Freezing one spin at a time: a lower bound for an acyclic C₁₃H₁₅ anion in the Hubbard model

The neutral parent is C₁₃H₁₅, with the SMILES [CH2]C=C(C=CC([CH2])=CC=C)C([CH2])=C. Its 13 carbons, numbered in that order, have one π orbital each, and the 12 bonds are 1–2–…–7, 8–9–10, 11–12, 3–11, 6–8 and 11–13. The Hamiltonian is H = −t Σ hᵢⱼ + U Σ nᵢ↑nᵢ↓, where hᵢⱼ = Σσ (c†ᵢσ cⱼσ + h.c.) hops along a bond. Here t = 1 and U = 1, so energies are in units of t.

We bound E₀, the lowest energy of this finite lattice model with 14 π electrons, from below using only 13×13 matrices.

Bounds are rounded outwards (lower ones down, upper ones up), unless marked “about”. Gaps and percentages come from the printed numbers.

The Hückel levels are ±2.1566, ±1.9021, ±1.3138, ±1.1756, ±0.7892 and 0 (three times), so 14 free electrons leave an open shell, with four in the three orbitals at 0. Minimizing the one-body part and the interaction separately gives about −13.67. From above, the best determinant found, which breaks spin symmetry with |n↑ − n↓| up to 0.57, gives −11.129 and a matrix-product state of bond dimension 200 gives E₀ ≤ −11.341, a correlation energy of 0.212.

Every multiplet has a state with seven electrons of each spin. Write H = H↑ + H↓, where H↑ has the up spins' one-body terms and half of the interaction. The down electrons don't move in H↑ (a Falicov–Kimball model), so its minimum is found by freezing them on seven atoms, raising those by 0.5, and filling the lowest seven levels. H↓ has the same minimum. There are 1,716 patterns, in 1,254 symmetry classes, and all were bounded in interval arithmetic in 0.1 s. These are the lowest eight and the highest two. A bond is cut if just one of its ends holds a frozen electron.

frozen on | equivalent patterns | bonds cut | moving electrons there | energy ≥
{2, 4, 6, 9, 11, 12, 13} | 1 | 10 | 2.66 | −5.9108
{2, 4, 6, 7, 8, 10, 11} | 1 | 10 | 2.68 | −5.8993
{2, 4, 7, 8, 9, 10, 11} | 1 | 9 | 2.71 | −5.8910
{2, 4, 6, 8, 9, 10, 11} | 1 | 9 | 2.70 | −5.8775
{1, 3, 4, 5, 6, 9, 11} | 1 | 8 | 2.74 | −5.8682
{2, 3, 4, 6, 9, 12, 13} | 1 | 10 | 2.73 | −5.8632
{1, 2, 3, 5, 6, 9, 11} | 1 | 8 | 2.77 | −5.8606
{2, 6, 7, 8, 9, 10, 11} | 1 | 6 | 2.85 | −5.8573
{1, 3, 7, 8, 10, 12, 13} | 1 | 10 | not unique | −5.5178
{1, 5, 7, 8, 10, 12, 13} | 1 | 9 | not unique | −5.5162

With {2, 4, 6, 9, 11, 12, 13} frozen, the filled levels are −1.893, −1.643, −1.044, −0.839, −0.558, 0 and 0.067, and the next is 0.500. Before rounding, the filled levels add up to the table's first energy, so E₀ ≥ 2×(−5.9108) = −11.8216. That closes 79% of the distance from −13.67 to the upper bound and leaves 227% of the correlation energy.

Nothing yet makes the frozen and the moving electrons share one density, as the two spins do at Sᶻ = 0 in any multiplet. Adding Σ wᵢ(nᵢ↑ − nᵢ↓) to H↑ and subtracting it from H↓ leaves H unchanged, and keeps the halves mirror images. A moving electron now pays wᵢ and a frozen one −wᵢ. The table gives mean densities per spin and atom for the pattern above, each rounded on its own, and tuned values of w, with w₁ = 0.

equivalent atoms | frozen | moving | trial state | w
1 | 0 | 0.72 | 0.59 | 0
2 | 1 | 0.40 | 0.52 | −0.05
3 | 0 | 0.67 | 0.61 | −0.01
4 | 1 | 0.40 | 0.52 | −0.06
5 | 0 | 0.69 | 0.60 | 0
6 | 1 | 0.42 | 0.51 | −0.05
7 | 0 | 0.79 | 0.54 | 0.03
8 | 0 | 0.73 | 0.52 | 0.02
9 | 1 | 0.41 | 0.51 | −0.05
10 | 0 | 0.75 | 0.52 | 0.02
11 | 1 | 0.49 | 0.51 | −0.05
12, 13 | 1 | 0.27 | 0.53 | 0.05

lowest patterns now | bonds cut | filled levels' sum ≥ | Σw over the pattern | energy ≥
{1, 3, 6, 8, 9, 12, 13} | 9 | −5.7967 | 0.01 | −5.8067
{1, 3, 5, 6, 9, 12, 13} | 11 | −5.8164 | −0.01 | −5.8064
{2, 3, 5, 7, 8, 10, 11} | 10 | −5.8454 | −0.04 | −5.8054
{2, 5, 6, 7, 8, 10, 11} | 8 | −5.8850 | −0.08 | −5.8050
{1, 3, 6, 9, 10, 12, 13} | 10 | −5.7947 | 0.01 | −5.8047
{2, 5, 6, 8, 10, 12, 13} | 8 | −5.7642 | 0.04 | −5.8042

So E₀ ≥ 2×(−5.8067) = −11.6134, and the gap shrinks by 43%, to 128% of the correlation energy. For other U and electron numbers N the same steps give:

U | N | a lowest pattern at w = 0 | bonds cut | E₀ ≥ | with tuned w | E₀ ≤ (determinant)
−4 | 14 | {1, 3, 5, 7, 8, 10, 11} | 11 | −35.771 | −35.576 | −33.286
0.5 | 14 | {2, 4, 6, 9, 11, 12, 13} | 10 | −13.198 | −13.093 | −12.889
2 | 14 | {2, 4, 6, 9, 11, 12, 13} | 10 | −9.343 | −9.000 | −7.748
4 | 14 | {2, 4, 6, 9, 11, 12, 13} | 10 | −5.230 | −4.772 | −2.424
8 | 14 | {1, 2, 3, 4, 6, 9, 11} | 8 | 0.974 | 1.425 | 4.011
16 | 14 | {1, 2, 3, 4, 6, 9, 11} | 8 | 10.477 | 10.941 | 13.127
1 | 12 | {1, 3, 5, 7, 8, 10} | 10 | −12.822 | −12.614 | −12.129
1 | 16 | {1, 2, 3, 4, 5, 6, 9, 11} | 6 | −10.468 | −9.883 | −9.638